Two electrons in a triple well, in one dimension

Two electrons (ħ = m = 1) move in the continuum on the whole line, in the potential v(x) = −3 exp(−(x + 2.5)²) − 3 exp(−(x + 0.5)²) − 3 exp(−(x − 2.5)²). They have the softened Coulomb repulsion w(r) = 2/√(r² + 0.0625). E is the lowest singlet, and E′ the lowest triplet.

Bounds, including those on v and orbital energies, are rounded outwards (lower ones down, upper ones up). Tabulated gaps come from the printed numbers.

Cutting the line at ±7 with Neumann conditions can only lower E, and v ≥ −0.001 outside. With one or two electrons out there, their repulsion dropped and the rest bounded as below, the energy is at least −2.421 − 0.001 = −2.422 or −2 × 0.001 = −0.002. So a lower bound for |x| < 7 holds on the whole line, up to −2.422.

Inside the cuts, orbitals 1 to 5 have energies of at least −2.421, −1.983, −1.838, −0.711, −0.325. Dropping w gives E ≥ −2 × 2.421 = −4.842.

A preliminary trial state gives E ≤ −3.88. Bazley's inequality w ≥ P[P(w + c)⁻¹P]⁻¹P − c holds for any projection P and shift c > 0. If P keeps the orbital products with energy under the cutoff −3.88 + c, all others stay at or above −3.88, and a finite matrix gives the bound. For the orbitals (1,1) alone, ⟨w⟩ ≈ 2.933 would become 1/0.5304 − 0.05 ≈ 1.835 at c = 0.05. The cutoff −3.83 keeps (1,1), (1,2), (1,3) and (2,2), where 1/(w + 0.05) ≈ [[0.530, −0.077, 0.024, −0.031], [−0.077, 1.679, −0.373, 0.203], [0.024, −0.373, 0.492, −0.074], [−0.031, 0.203, −0.074, 0.536]]. From unrounded entries and orbital energies, H becomes [[−2.990, 0.072, −0.026, 0.078], [0.072, −3.713, 0.528, −0.203], [−0.026, 0.528, −1.854, 0.137], [0.078, −0.203, 0.137, −2.050]], which gives −3.890. The best trial state's main configurations in the first eight orbitals have these uncertified weights.
orbitals | energy | in that matrix's lowest state | in the best trial state
(1,2) | −2.421 − 1.983 = −4.404 | 0.9085 | 0.8782
(1,3) | −2.421 − 1.838 = −4.259 | 0.0661 | 0.0616
(2,3) | −1.983 − 1.838 = −3.821 | left out | 0.0298
(2,2) | −2 × 1.983 = −3.966 | 0.0165 | 0.0162
(1,1) | −2 × 2.421 = −4.842 | 0.0089 | 0.0100
(3,3) | −2 × 1.838 = −3.676 | left out | 0.0018
(1,5) | −2.421 − 0.325 = −2.746 | left out | 0.0012
all others | – | under 0.0005 | 0.0012

Rayleigh–Ritz with walls at ±7 gives upper bounds, and gaps are relative to w's effect, 0.959.
c | cutoff | Neumann states | lower | upper | gap | time
0.05 | −3.83 | 4 | −3.890 | −3.848 | 4.4% | 20 ms
1.5 | −2.38 | 11 | −3.88293 | −3.88241 | 0.054% | 20 ms
3 | −0.88 | 29 | −3.882843 | −3.882805 | 0.0040% | 30 ms
10 | 6.12 | 146 | −3.8828364 | −3.8828316 | 0.00050% | 40 ms
So −3.8828364 ≤ E ≤ −3.8828316. Even without w, the enclosures of the orbital energies would leave a gap of 1.5×10⁻⁶. Removing one electron leaves one electron in [−2.42067, −2.42066], costing 1.4621616 to 1.4621764.

The same method encloses the other state.
state | bound without w (inside the cuts) | main orbitals and weight | lower | upper | minus E
lowest triplet | −4.404 | (1,2), 92% | −3.8826851 | −3.8826789 | [0.0001465, 0.0001575]

Other repulsions give:
w | E | E′ − E
0.2/√(r² + 0.0625) | [−4.56964, −4.56959] | [0.22347, 0.22353]
0.5/√(r² + 0.0625) | [−4.28100, −4.28096] | [0.01704, 0.01710]
1/√(r² + 0.0625) | [−4.13383, −4.13382] | [0.00129, 0.00132]
3/√(r² + 0.0625) | [−3.64483, −3.64481] | [0.00001, 0.00005]